Delsarte–Yudin and Cohn–Woo three-point bounds for 11 axes on ℝP² with the logarithmic repulsion −ln r

N = 11 undirected axes in ℝ³ act as classical particles. Two at an angle θ have the distance r = sin θ. The energy E sums −ln r over all 55 pairs, and E₀ is its minimum.

Bounds are rounded outwards (lower ones down, upper ones up). The percentages that pairs and triples leave or close come from the printed bounds.

With t = cos²θ, a pair has f(t) = −½ ln(1 − t). The zonal polynomials of ℝP² are P₁ = (3t − 1)/2, P₂ = (35t² − 30t + 3)/8, P₃ = (231t³ − 315t² + 105t − 5)/16, P₄ = (6435t⁴ − 12012t³ + 6930t² − 1260t + 35)/128, … By the addition theorem, each structure factor S_k = 1 + (2/11) Σ_pairs P_k(t) is a sum of squares. For h = Σ c_k P_k,
E = 60.5 c₀ − 5.5 h(1) + Σ_pairs (f − h) + 5.5 Σ_(k≥1) c_k S_k,
so E₀ ≥ 60.5 c₀ − 5.5 h(1) if h ≤ f and c₁, c₂, … ≥ 0.

Where should h touch f? The uniform moments are ⟨t^j⟩ = 1/3, 1/5, 1/7, 1/9, … If S₁ to S_m vanished, a particle's 10 partners would have Σ t^j = 11⟨t^j⟩ − 1 = 8/3, 6/5, 4/7, 2/9, … up to j = m. Rule m, the Gauss or Radau quadrature for these sums, puts w partners at each root t of a polynomial. As f's derivatives are nonnegative, its Hermite interpolant there is an h ≤ f. Each has c_k ≥ 0, and proves E₀ ≥ 5.5 Σ w f. The last column is the rule's own 1 + Σ w P_(m+1)(t), which no real configuration can make negative. All entries are calculated from the unrounded t and w.
m | polynomial | t (w) | f(t) | lower bound | S_(m+1)
1 | 15t − 4 | 4/15 (10) | 0.1551 | 8.52 | −2.1
2 | t(20t − 9) | 0 (4.07), 9/20 (5.93) | 0, 0.2989 | 9.7425 | −0.45
3 | 175t² − 90t + 3 | 0.036 (4.78), 0.478 (5.22) | 0.01824, 0.3255 | 9.8160 | 2.6
At m = 4, the rule has a root outside (0, 1). Rule 3 has S₅ = 1.8, S₆ = −1.2, S₇ = 1.8, S₈ = 1.3, S₉ = 1.8. Imposing S_k ≥ 0 up to k = 16 gives 9.8210.

For an explicit h of degree 3, round the nodes to 0.05, 0.05, 0.5, 0.5 (doubled where h is tangent). Calculated unrounded and shown to 6 decimals, f's divided differences are
order 0: 0.025647, 0.025647, 0.346574, 0.346574
order 1: 0.526316, 0.713171, 1
order 2: 0.415234, 0.637398
order 3: 0.493698
h = 0.025647 + 0.526316(t − 0.05) + 0.415234(t − 0.05)² + 0.493698(t − 0.05)²(t − 0.5)
= −0.000248 + 0.510712t + 0.119015t² + 0.493698t³
= 0.26432 + 0.643577 P₁ + 0.181083 P₂ + 0.034196 P₃.
Here f − h = (t − 0.05)²(t − 0.5)² f⁽⁴⁾(ξ)/24 ≥ 0, h(1) = 1.123176 and E₀ ≥ 9.813.

Could real particles follow rule 3? Call its shells A, B. The polynomials ℓ_a = Σ ℓ_ak P_k that are 1 on shell a and 0 on the others are 0.3279 − 1.5062 P₁, 0.6721 + 1.5062 P₁. Sums of their products would be uniform averages, so a pair in shell c, at t, would carry 11 Σ ℓ_ak ℓ_bk P_k(t)/n_k − ℓ_a(1)δ_bc − ℓ_b(1)δ_ac triangles with the other sides a and b, where n_k = 1, 5 counts harmonics. The table uses the unrounded t and ℓ.
ab on c | Gram determinant (best signs) | count
AA on A | 0.906 | 1.312
AB on A | 0.499 | 2.473
BB on A | 0.188 | 2.742
AA on B | 0.499 | 2.269
AB on B | 0.188 | 2.516
BB on B | 0.227 | 1.699
The counts aren't all integers.

For three distinct particles x, y, z let u = x·y, v = x·z, p = y·z − uv and q = (1 − u²)(1 − v²). The zonal polynomials of the azimuths about x become Q₀ = 1, Q₁ = p, Q₂ = 2p² − q, Q₃ = 4p³ − 3pq, Q₄ = 8p⁴ − 8p²q + q², Q₅ = 16p⁵ − 20p³q + 5pq², … Averaged over triples, for i, j of the parity of k, M_k[i, j] = 9⟨u^i v^j Q_k⟩ + ⟨u^(i+j) (1 − u²)^k⟩ is positive semidefinite, by the same addition theorem, and the Gram determinant requires q ≥ p². A semidefinite program adds this up to total degree D, and interval arithmetic verifies its bound.
D | moments | nearest shells t (w) with w > 0.06, uncertified | lower bound | seconds
12 | 33 | 0 (2.6), 0.1 (2.3), 0.37 (0.3), 0.49 (4.7) | 9.8241 | 0.5
16 | 63 | 0 (2.1), 0.05 (2.2), 0.24 (0.7), 0.42 (2), 0.52 (3) | 9.83293 | 1.5
20 | 107 | 8×10⁻⁵ (1.3), 0.02 (2.4), 0.14 (1), 0.39 (1.8), 0.51 (3.4) | 9.83426 | 20
24 | 168 | …, 0.02 (2.4), 0.12 (1), 0.33 (0.8), 0.43 (1.5), 0.51 (3.1) | 9.83485 | 50
At D = 24 the partners aren't all resolved into sharp shells. Each t is a group's mean, and the rms spread about the means is 0.02.

The best of 1000 numerical descents has, numerically, the point group D5d, 3 kinds of site (5 + 5 + 1) and the Delaunay coordinations 5 (×6), 6 (×5). Its pairs lie at t = 0.005 (×10), 0.006 (×5), 0.042 (×5), 0.114 (×5), 0.310 (×5), 0.419 (×5), 0.489 (×5), 0.502 (×10), 0.539 (×5), where f = 0.002719, 0.002900, 0.02121, 0.06055, 0.1858, 0.2713, 0.3359, 0.3487, 0.3867 (at the unrounded t). Its verified energy gives 9.83485 ≤ E₀ ≤ 9.83597. Random positions average 16.877, so the correlation energy (the amount that the upper bound saves) is 7.041. Pairs alone leave 0.21% of the correlation energy. Triples close 20.7% of that at D = 12, 79.7% at D = 16, 88.6% at D = 20 and 92.5% at D = 24, leaving 0.016%. About 10% of that remainder is lost in verifying the solver's answer.

At D = 16 the gain over pairs (uncertified) falls to 37% without M₁, 41% without M₂, 56% without M₃ and 89% without M₄. It stays above 95% without any one of q ≥ p², M₀ and M₅. These tests don't cover the other constraints. At D = 24, no pair's slack can exceed the gap, so interval bounds on it show that a ground state has every r ≥ 0.37.